A four-state model of the dipole moment μ_z of SF, bounded by hand

SF has a bond of 1.61 Å, with z pointing from S to F. Take the Coulomb Hamiltonian Ĥ of 9 electrons (16 more are frozen) in 7 orbitals: 2π⁴ 7σ² 3π³ of Hartree–Fock (ROHF) in cc-pVTZ, and the 2 virtual combinations with the largest summed exchange integrals with them. A is the dipole moment μ_z, Σqz over all charges q, about the centre of nuclear charge (in D).

Keep only the ROHF determinant Φ and the normalized parts 2π² → 1δ² of ĤΦ, 2π → 3π of AΦ and 2π 3π → 1δ² of ĤΦ. In that order, rounding defines a finite model. With rows separated by semicolons, the energy above Φ's, in 0.01 Eh, is
H = [0, 39, 0, 14; 39, 1199, −5, −14; 0, −5, 41, −1; 14, −14, −1, 1210],
and A = −1.289 + 0.1B, with
B = [0, 0, 14, 0; 0, −10, 0, 21; 14, 0, 73, 0; 0, 21, 0, −80].
Enclose ⟨B⟩ in the lowest eigenvector ψ of H, whose eigenvalue is E₀. Bounds are rounded outwards.

The bounds on s² and 2sΔ, and the second proof's energy U, are rounded up before they are used. Widths and the percentage come from the printed numbers.

Without its first row and column, H has Gershgorin discs that start at 1199 − 5 − 14 = 1180, 41 − 5 − 1 = 35 and 1210 − 14 − 1 = 1195. By interlacing, its second eigenvalue is at least β = 35. The discs of B give −101 ≤ B ≤ 87. A trial vector with mean energy U and variance σ² is within an angle of ψ whose sine s obeys s² ≤ σ²/(σ² + (β − U)²). If B has mean b and variance Δ² in it, splitting ψ along and across it gives b − 2sΔ − s²(b + 101) ≤ ⟨B⟩ ≤ b + 2sΔ + s²(87 − b).

Φ itself has U = b = 0, σ² = 39² + 14² = 1717 and Δ² = 14² = 196. So s² ≤ 1717/(1717 + 35²) ≈ 0.584, 2sΔ ≤ 21.4, and ⟨B⟩ lies in [−81, 73].

First-order perturbation theory gives (1, −39/1199, 0/41, −14/1210), and 20 times that rounds to v = (20, −1, 0, 0). Then v·v = 401, Hv = (−39, −419, 5, 294) and Bv = (0, 10, 280, −21), so U = −361/401 ≈ −0.9002, σ² = 263543/401 − U² ≈ 656.40, b = −10/401 ≈ −0.025 and Δ² = 78941/401 − b² ≈ 196.9. So s² ≤ 656.40/(656.40 + 35.9²) ≈ 0.338, 2sΔ ≤ 16.4, and ⟨B⟩ lies in [−51, 46].

Correcting each entry but the first by its residual over H_ii − U gives (20, −1 + 419.9/1199.9, −5/41.9, −294/1210.9), and 5 times that rounds to v = (100, −3, −1, −1). Then v·v = 10011, Hv = (−131, 322, −25, 233) and Bv = (−14, 9, 1327, 17), so U = −14274/10011 ≈ −1.4258, σ² = 175759/10011 − U² ≈ 15.524, b = −2771/10011 ≈ −0.277 and Δ² = 1761495/10011 − b² ≈ 175.9. So s² ≤ 15.524/(15.524 + 36.426²) ≈ 0.0116, 2sΔ ≤ 2.86, and ⟨B⟩ lies in [−4.4, 3.6].

A second proof needs no gap. If H + λB − L is positive, its mean in ψ gives λ⟨B⟩ ≥ L − E₀ ≥ L − U, with U = −1.425 from the last v. Each L is just under the lowest eigenvalue of H + λB, found numerically, at the best of 12 round λ of each sign. For λ = 0.05 and L = −1.457 that matrix is [1.457, 39, 0.7, 14; 39, 1199.957, −5, −12.95; 0.7, −5, 46.107, −1; 14, −12.95, −1, 1207.457]. Eliminating from the last row up, exactly but shown rounded, leaves [1.2947, 39.1502, 0.7116; 39.1502, 1199.8181, −5.0107; 0.7116, −5.0107, 46.1062], then [1.2837, 39.2275; 39.2275, 1199.2736], and finally 1.2837 − 39.2275²/1199.2736 ≈ 0.0006. All pivots are positive, so ⟨B⟩ ≥ (−1.457 + 1.425)/0.05 = −0.64.

For λ = −0.05 and L = −1.447 that matrix is [1.447, 39, −0.7, 14; 39, 1200.947, −5, −15.05; −0.7, −5, 38.797, −1; 14, −15.05, −1, 1215.447]. Eliminating from the last row up, exactly but shown rounded, leaves [1.2857, 39.1734, −0.6885; 39.1734, 1200.7606, −5.0124; −0.6885, −5.0124, 38.7962], then [1.2735, 39.0844; 39.0844, 1200.1131], and finally 1.2735 − 39.0844²/1200.1131 ≈ 0.0007. All pivots are positive, so ⟨B⟩ ≤ (−1.447 + 1.425)/(−0.05) = 0.44.

The second proof's interval is 7.4 times narrower than the first proof's best. Together they put ⟨B⟩ in [−0.64, 0.44], and this model's ⟨A⟩ in [−1.353, −1.245] D. Diagonalization (uncertified) gives E₀ = −1.440, a second eigenvalue of 41.0 against β = 35, and ⟨B⟩ = −0.120, of whose size the width is 900%. With all ²B₂ states of these orbitals, ⟨A⟩ would be −1.30; the bounds cover neither the truncation nor the rounding.